A wire with three sharp bends

A hard-walled strip of width 1 has mitred corners. Its centre line comes from infinity, turns 120° left at A, runs 3, turns 120° right at B, runs 2.5, turns 105° left at C, and goes on for ever. Bound the eigenvalues λₙ of −∇² below the continuum's edge π².

Bounds are rounded outwards (lower ones down, upper ones up). Gaps and binding energies come from the printed numbers.

A 60° sector of radius 2 fits into the outer corner at A, out to the inner corner. The first zero of J₃ is below 6.381, so λ₁ ≤ (6.381/2)² ≤ 10.18, too high to show binding.

Let the two leads start 1/4 beyond the first and last inner corners. Cut each lead off. A hard wall at the cut raises the levels. A Robin wall with the coefficient κ = √(t − ε), where t is that lead's threshold, can only lower any level that lies below the energy ε. With ε at the edge, finite elements (Lehmann–Goerisch from below, Ritz from above) bracket the count:

lead kept, in widths | Robin levels ≥ | hard levels ≤ | count | time
0 | 7.454, 7.833, 8.425, 12.35 | 7.858, 8.643, 9.796, 12.84 | 3 | 0.2 s
1/2 | 7.688, 7.979, 8.671, 11.78 | 7.785, 8.168, 9.087, 12.59 | 3 | 0.2 s
3/2 | 7.737, 8.047, 8.806, 10.53 | 7.747, 8.066, 8.861, 11.94 | 3 | 0.3 s

Putting ε at each level gives the lower bounds below, and trial tails that decay at the rate κ give the upper ones. Binding is the edge minus the upper bound.

n | κ | lower | upper | binding/edge | gap/binding
1 | 1.457 | 7.7387 | 7.7429 | 21.5% | 0.20%
2 | 1.345 | 8.0494 | 8.0584 | 18.4% | 0.50%
3 | 1.017 | 8.8325 | 8.8339 | 10.5% | 0.14%

So exactly three levels lie below the edge. By the same method, a lone bend has its lowest level in [8.6429, 8.6454] at 105° and [7.9131, 7.9186] at 120°. So by the upper bounds λ₁ binds 1.09 times as strongly as the sharpest bend alone. The table gives the trial probabilities (uncertified).

n | AB | BC | both ends
1 | 50.7% | 29.2% | 20.1%
2 | 40.1% | 24.4% | 35.5%
3 | 9.2% | 39.8% | 51.0%